Cluster expansion of a lattice gas on the stuffed honeycomb lattice: how to share the energy among clusters

The infinite stuffed honeycomb lattice consists of the integer points (x, y), of type A where x − y is divisible by 3 and B elsewhere, with metric R² = x² + xy + y². Each site has an occupation n = 0 or 1, and H = Σ V nᵢnⱼ + Σ W nᵢnⱼnₖ − Σ μ nᵢ, counting each pair once, with couplings labelled by symmetry class. W acts on every image of the equilateral triangle (0,0), (1,0), (0,1) (2 per site).

class | R² | example | pairs per site
1 | 1 | (0,0) to (1,0), A–B | 2
1′ | 1 | (1,0) to (0,1), B–B | 1

Bound the ground-state energy per site, E₀, for (V₁, V₁′, W, μ) = (2, 2, −1, 5), (5, 1, 1, 4) and (−8, 6, 3, 7).

With spatial averages θ = ⟨n⟩, P = ⟨nᵢnⱼ⟩ and T = ⟨nᵢnⱼnₖ⟩, the energy per site is E = 2V₁P₁ + V₁′P₁′ + 2WT − (1/3)μθ_A − (2/3)μθ_B. If a cluster's energy ε averages to E over its symmetry images, then E₀ ≥ min ε. Equal shares divide each coefficient by the number of such terms in the cluster. Optimized shares, from a linear program, move weight between terms that are congruent under the lattice's symmetries. Consistent marginals also allow differences of congruent products that are not in H, which average to zero too. Every bound is checked exactly on all states. The clusters need not be nested, and a site's letter also stands for its value.

sites | cluster | terms in θ_A, θ_B, P₁, P₁′, T | states up to symmetry
7 | a (1,0), b (2,0), c (0,1), d (1,1), e (2,1), f (0,2), g (1,2) | 1, 6, 6, 6, 6 | 26
8 | a (1,−1), b (0,0), c (1,0), d (2,0), e (−1,1), f (0,1), g (1,1), k (0,2) | 2, 6, 8, 5, 6 | 84
10 | a (1,−1), b (2,−1), c (0,0), d (1,0), e (2,0), f (−1,1), g (0,1), k (1,1), l (−1,2), m (0,2) | 4, 6, 14, 5, 10 | 312
13 | a (2,−1), b (0,0), c (1,0), d (2,0), e (3,0), f (0,1), g (1,1), k (2,1), l (−1,2), m (0,2), o (1,2), p (2,2), r (0,3) | 7, 6, 18, 6, 12 | 828

The 7-site cluster can be checked by hand. The table below lists its states up to symmetry, with their sums of the terms in θ_A, θ_B, P₁, P₁′, T, and their energies.
For (2, 2, −1, 5), equal shares for (θ_A, θ_B, P₁, P₁′, T) are (−5/3, −5/9, 2/3, 1/3, −1/3), which gives ε₁ ≥ −5/3.
For (5, 1, 1, 4), equal shares are (−4/3, −4/9, 5/3, 1/6, 1/3), which gives ε₂ ≥ −5/3.
For (−8, 6, 3, 7), equal shares are (−7/3, −7/9, −8/3, 1, 1), which gives ε₃ ≥ −38/3.

abcdefg | sums of its terms | 9ε₁ | 18ε₂ | 9ε₃
0000000 | 0, 0, 0, 0, 0 | 0 | 0 | 0
0000001 | 0, 1, 0, 0, 0 | −5 | −8 | −7
0000011 | 0, 2, 0, 1, 0 | −7 | −13 | −5
0000110 | 0, 2, 0, 0, 0 | −10 | −16 | −14
0000111 | 0, 3, 0, 2, 0 | −9 | −18 | −3
0001000 | 1, 0, 0, 0, 0 | −15 | −24 | −21
0001001 | 1, 1, 1, 0, 0 | −14 | −2 | −52
0001011 | 1, 2, 2, 1, 1 | −13 | 29 | −65
0001110 | 1, 2, 2, 0, 0 | −13 | 20 | −83
0001111 | 1, 3, 3, 2, 2 | −12 | 60 | −78
0010100 | 0, 2, 0, 0, 0 | −10 | −16 | −14
0010101 | 0, 3, 0, 1, 0 | −12 | −21 | −12
0010111 | 0, 4, 0, 3, 0 | −11 | −23 | −1
0011100 | 1, 2, 2, 0, 0 | −13 | 20 | −83
0011101 | 1, 3, 3, 1, 1 | −12 | 51 | −96
0011111 | 1, 4, 4, 3, 3 | −11 | 91 | −91
0110001 | 0, 3, 0, 0, 0 | −15 | −24 | −21
0110011 | 0, 4, 0, 2, 0 | −14 | −26 | −10
0110110 | 0, 4, 0, 2, 0 | −14 | −26 | −10
0110111 | 0, 5, 0, 4, 0 | −13 | −28 | 1
0111001 | 1, 3, 3, 0, 0 | −12 | 42 | −114
0111011 | 1, 4, 4, 2, 2 | −11 | 82 | −109
0111110 | 1, 4, 4, 2, 2 | −11 | 82 | −109
0111111 | 1, 5, 5, 4, 4 | −10 | 122 | −104
1110111 | 0, 6, 0, 6, 0 | −12 | −30 | 12
1111111 | 1, 6, 6, 6, 6 | −9 | 162 | −99

For (2, 2, −1, 5), take particles only where x − y ≡ 2 mod 3 (3-site cell). Its moments (θ_A, θ_B, P₁, P₁′, T) are (0, 1/2, 0, 0, 0), so E₀ ≤ −5/3. The table gives a lowest state of each cluster under equal shares, and its lower bounds. Gaps, in brackets, are relative to the ordering energy (a uniformly random configuration’s energy minus this one’s), −5/4 + 5/3 = 5/12. Consistent marginals gain nothing over optimized shares on these clusters. An entry “same” repeats the bound to its left.

sites | lowest state | equal | optimized
7 | 0001000 | −5/3 | same
8 | 10011001 | −20/9 (133%) | −5/3
10 | 1000110001 | −20/9 (133%) | −5/3
13 | 1101110010111 | −37/21 (23%) | −5/3

So E₀ = −5/3. On 8 sites equal shares pick 10011001, which, averaged over the cluster's symmetries, gives ⟨c⟩ = 0 but ⟨a⟩ = 1, although these are congruent.

For (5, 1, 1, 4), take vacancies on type A and particles on type B. Its moments are (0, 1, 0, 1, 0), so E₀ ≤ −5/3. Gaps, in brackets, are relative to the ordering energy, 1 + 5/3 = 8/3. Consistent marginals gain nothing over optimized shares on these clusters.

sites | lowest state | equal | optimized
7 | 1110111 | −5/3 | same
8 | 10011101 | −82/45 (5.8%) | −5/3
10 | 1000111001 | −82/45 (5.8%) | −5/3
13 | 0011010101100 | −5/3 | same

So E₀ = −5/3.

For (−8, 6, 3, 7), take vacancies only where x − y ≡ 1 mod 3 (3-site cell). Its moments are (1, 1/2, 1/2, 0, 0), so E₀ ≤ −38/3. Gaps, in brackets, are relative to the ordering energy, −21/4 + 38/3 = 89/12. Consistent marginals gain nothing over optimized shares on these clusters.

sites | lowest state | equal | optimized
7 | 0111001 | −38/3 | same
8 | 11011111 | −622/45 (16%) | −38/3
10 | 1110110111 | −919/63 (26%) | −38/3
13 | 1101111010111 | −38/3 | same

So E₀ = −38/3. On 8 sites equal shares pick 11011111, which gives ⟨bc⟩ = 1/2 but ⟨ab⟩ = 1.

The linear programs for the two largest clusters took 0.1 s on 10 sites and 0.3 s on 13 sites.